Width of the third band of the optical superlattice −10 cos 2x − 12 cos 4x + 15 cos 10x

An atom on the infinite line has H = −d²/dx² + V with V = −10 cos 2x − 12 cos 4x + 15 cos 10x, of period π, in recoil units. Bound the width of band 3, counting the lowest as 1.

Bounds are rounded outwards (lower ones down, upper ones up). Percentages, and bounds on the width for this V, come from the printed numbers.

V is even, so by Floquet theory gap n lies between the levels aₙ and bₙ that grow out of cos nx and sin nx. Band 3 runs from max(a₂, b₂) to min(a₃, b₃), and bounding all four as below shows that these are a₂ and b₃. Subdividing the period proves V ≥ v = −27.9, against −37 from the amplitudes alone.

a₂ is the second level among 1, cos 2x, cos 4x, …, where
V × 1 = −10 cos 2x − 12 cos 4x + 15 cos 10x
V cos 2x = −5 − 6 cos 2x − 5 cos 4x − 6 cos 6x + 7.5 cos 8x + 7.5 cos 12x
V cos 4x = −6 − 5 cos 2x + 2.5 cos 6x − 6 cos 8x + 7.5 cos 14x
V cos 6x = −6 cos 2x + 2.5 cos 4x − 5 cos 8x − 6 cos 10x + 7.5 cos 16x
V cos 8x = 7.5 cos 2x − 6 cos 4x − 5 cos 6x − 5 cos 10x − 6 cos 12x + 7.5 cos 18x
Twice the mean of f(H − E)g, for f and g up to cos 8x, is the matrix

  [−2E, −10, −12, 0, 0]
  [−10, −2 − E, −5, −6, 7.5]
  [−12, −5, 16 − E, 2.5, −6]
  [0, −6, 2.5, 36 − E, −5]
  [0, 7.5, −6, −5, 64 − E]

At E = 4.3 its pivots in Gaussian elimination (exact in sign) are −8.60, 5.33, 13.4, 13.1 and −10.0. As two are negative, min–max gives a₂ < 4.3. On the omitted waves H − E ≥ q² + v − E, where q ≥ 10 is the wave number. So the Schur complement is at least the matrix minus Σ uuᵀ/(q² + v − E), with u each wave's column of couplings. For the lower bound take E = 3.1:

omitted | u | denominator
cos 10x | (15, 0, 0, −6, −5) | 100 − 27.9 − 3.1 = 69
cos 12x | (0, 7.5, 0, 0, −6) | 144 − 27.9 − 3.1 = 113
cos 14x | (0, 0, 7.5, 0, 0) | 196 − 27.9 − 3.1 = 165
cos 16x | (0, 0, 0, 7.5, 0) | 256 − 27.9 − 3.1 = 225
cos 18x | (0, 0, 0, 0, 7.5) | 324 − 27.9 − 3.1 = 293

The entries that change are
(1, 1): −6.2 − 225/69 ≈ −9.4609
(1, 4): 0 + 90/69 ≈ 1.3043
(1, 5): 0 + 75/69 ≈ 1.0870
(2, 2): −5.1 − 56.25/113 ≈ −5.5978
(2, 5): 7.5 + 45/113 ≈ 7.8982
(3, 3): 12.9 − 56.25/165 ≈ 12.5591
(4, 4): 32.9 − 36/69 − 56.25/225 ≈ 32.1283
(4, 5): −5 − 30/69 ≈ −5.4348
(5, 5): 60.9 − 25/69 − 36/113 − 56.25/293 ≈ 60.0271

The pivots become −9.46, 4.97, 15.9, 11.9 and 2.52. As only one is negative, a₂ ≥ 3.1.

b₃ is the second level among sin x, sin 3x, sin 5x, …, where
V sin x = 5 sin x + sin 3x − 6 sin 5x − 7.5 sin 9x + 7.5 sin 11x
V sin 3x = sin x − 5 sin 5x − 13.5 sin 7x + 7.5 sin 13x
V sin 5x = −6 sin x − 5 sin 3x − 7.5 sin 5x − 5 sin 7x − 6 sin 9x + 7.5 sin 15x
V sin 7x = −13.5 sin 3x − 5 sin 5x − 5 sin 9x − 6 sin 11x + 7.5 sin 17x
V sin 9x = −7.5 sin x − 6 sin 5x − 5 sin 7x − 5 sin 11x − 6 sin 13x + 7.5 sin 19x
Up to sin 9x the matrix is

  [6 − E, 1, −6, 0, −7.5]
  [1, 9 − E, −5, −13.5, 0]
  [−6, −5, 17.5 − E, −5, −6]
  [0, −13.5, −5, 49 − E, −5]
  [−7.5, 0, −6, −5, 81 − E]

At E = 4.3 its pivots are 1.70, 4.11, −8.50, 11.7 and −22.9. As two are negative, b₃ < 4.3. For the lower bound take E = 3.5:

omitted | u | denominator
sin 11x | (7.5, 0, 0, −6, −5) | 121 − 27.9 − 3.5 = 89.6
sin 13x | (0, 7.5, 0, 0, −6) | 169 − 27.9 − 3.5 = 137.6
sin 15x | (0, 0, 7.5, 0, 0) | 225 − 27.9 − 3.5 = 193.6
sin 17x | (0, 0, 0, 7.5, 0) | 289 − 27.9 − 3.5 = 257.6
sin 19x | (0, 0, 0, 0, 7.5) | 361 − 27.9 − 3.5 = 329.6

The entries that change are
(1, 1): 2.5 − 56.25/89.6 ≈ 1.872
(1, 4): 0 + 45/89.6 ≈ 0.502
(1, 5): −7.5 + 37.5/89.6 ≈ −7.081
(2, 2): 5.5 − 56.25/137.6 ≈ 5.091
(2, 5): 0 + 45/137.6 ≈ 0.327
(3, 3): 14 − 56.25/193.6 ≈ 13.709
(4, 4): 45.5 − 36/89.6 − 56.25/257.6 ≈ 44.880
(4, 5): −5 − 30/89.6 ≈ −5.335
(5, 5): 77.5 − 25/89.6 − 36/137.6 − 56.25/329.6 ≈ 76.789

The pivots become 1.87, 4.56, −6.23, 15.6 and 20.8. As only one is negative, b₃ ≥ 3.5.

So −0.8 ≤ b₃ − a₂ ≤ 1.2, which gives no useful lower bound on the width. With other numbers of waves in each sector:

waves | a₂ | b₃ | uncertainty/width | time
2 | [−12, 7] | [−3, 10] | 1.0×10⁴% | 2 ms
3 | [0.3, 5.6] | [2.0, 7.4] | 3478% | 2 ms
4 | [2.5, 4.9] | [3.4, 4.6] | 1170% | 2 ms
5 | [3.1, 4.3] | [3.58, 4.24] | 605% | 3 ms
6 | [3.36, 3.68] | [3.70, 3.91] | 172% | 3 ms
7 | [3.421, 3.457] | [3.732, 3.746] | 16% | 2 ms
8 | [3.425, 3.436] | [3.732, 3.745] | 7.8% | 2 ms
9 | [3.4259, 3.4291] | [3.7337, 3.7349] | 1.4% | 2 ms
10 | [3.4261, 3.4273] | [3.73383, 3.73439] | 0.57% | 3 ms
11 | [3.42618, 3.42640] | [3.73386, 3.73398] | 0.11% | 2 ms
12 | [3.426193, 3.426210] | [3.7338715, 3.7338752] | 0.0067% | 3 ms
13 | [3.4261944, 3.4261977] | [3.7338715, 3.7338749] | 0.0022% | 3 ms
14 | [3.42619452, 3.42619514] | [3.73387171, 3.73387188] | 0.00026% | 3 ms

The width therefore lies in [0.30767657, 0.30767736], about 6.2% of the free value 9 − 4. Against b₃ ≈ 3.734, the upper bound from five waves, 4.235, is 0.501 too high and the lower one, 3.580, is 0.154 too low. Using the smallest denominator throughout would leave it 0.281 too low. Aronszajn's projection of V − v on the same waves leaves it 0.123 too low.

A band's Wannier function is centred on x = 0 if its two edges have the same parity, and on π/2 otherwise (Kohn, Zak). Certified with up to 24 waves, and rounded outwards:

band | bottom | top | centre
1 | a₀ ≥ −12.39060 | a₁ ≤ −12.38979 | 0
2 | b₁ ≥ 0.43515 | b₂ ≤ 0.57264 | 0
3 | a₂ ≥ 3.42619 | b₃ ≤ 3.73388 | π/2
4 | a₃ ≥ 14.51693 | b₄ ≤ 16.50997 | π/2
5 | a₄ ≥ 18.36248 | b₅ ≤ 21.54162 | π/2

Changing one amplitude:

amplitude of cos 10x | width of band 3
−15 | [1.60, 1.61]
0 | [1.41, 1.42]
7.5 | [0.683, 0.684]
15 | [0.307, 0.308]
30 | [0.0644, 0.0645]
45 | [0.0135, 0.0136]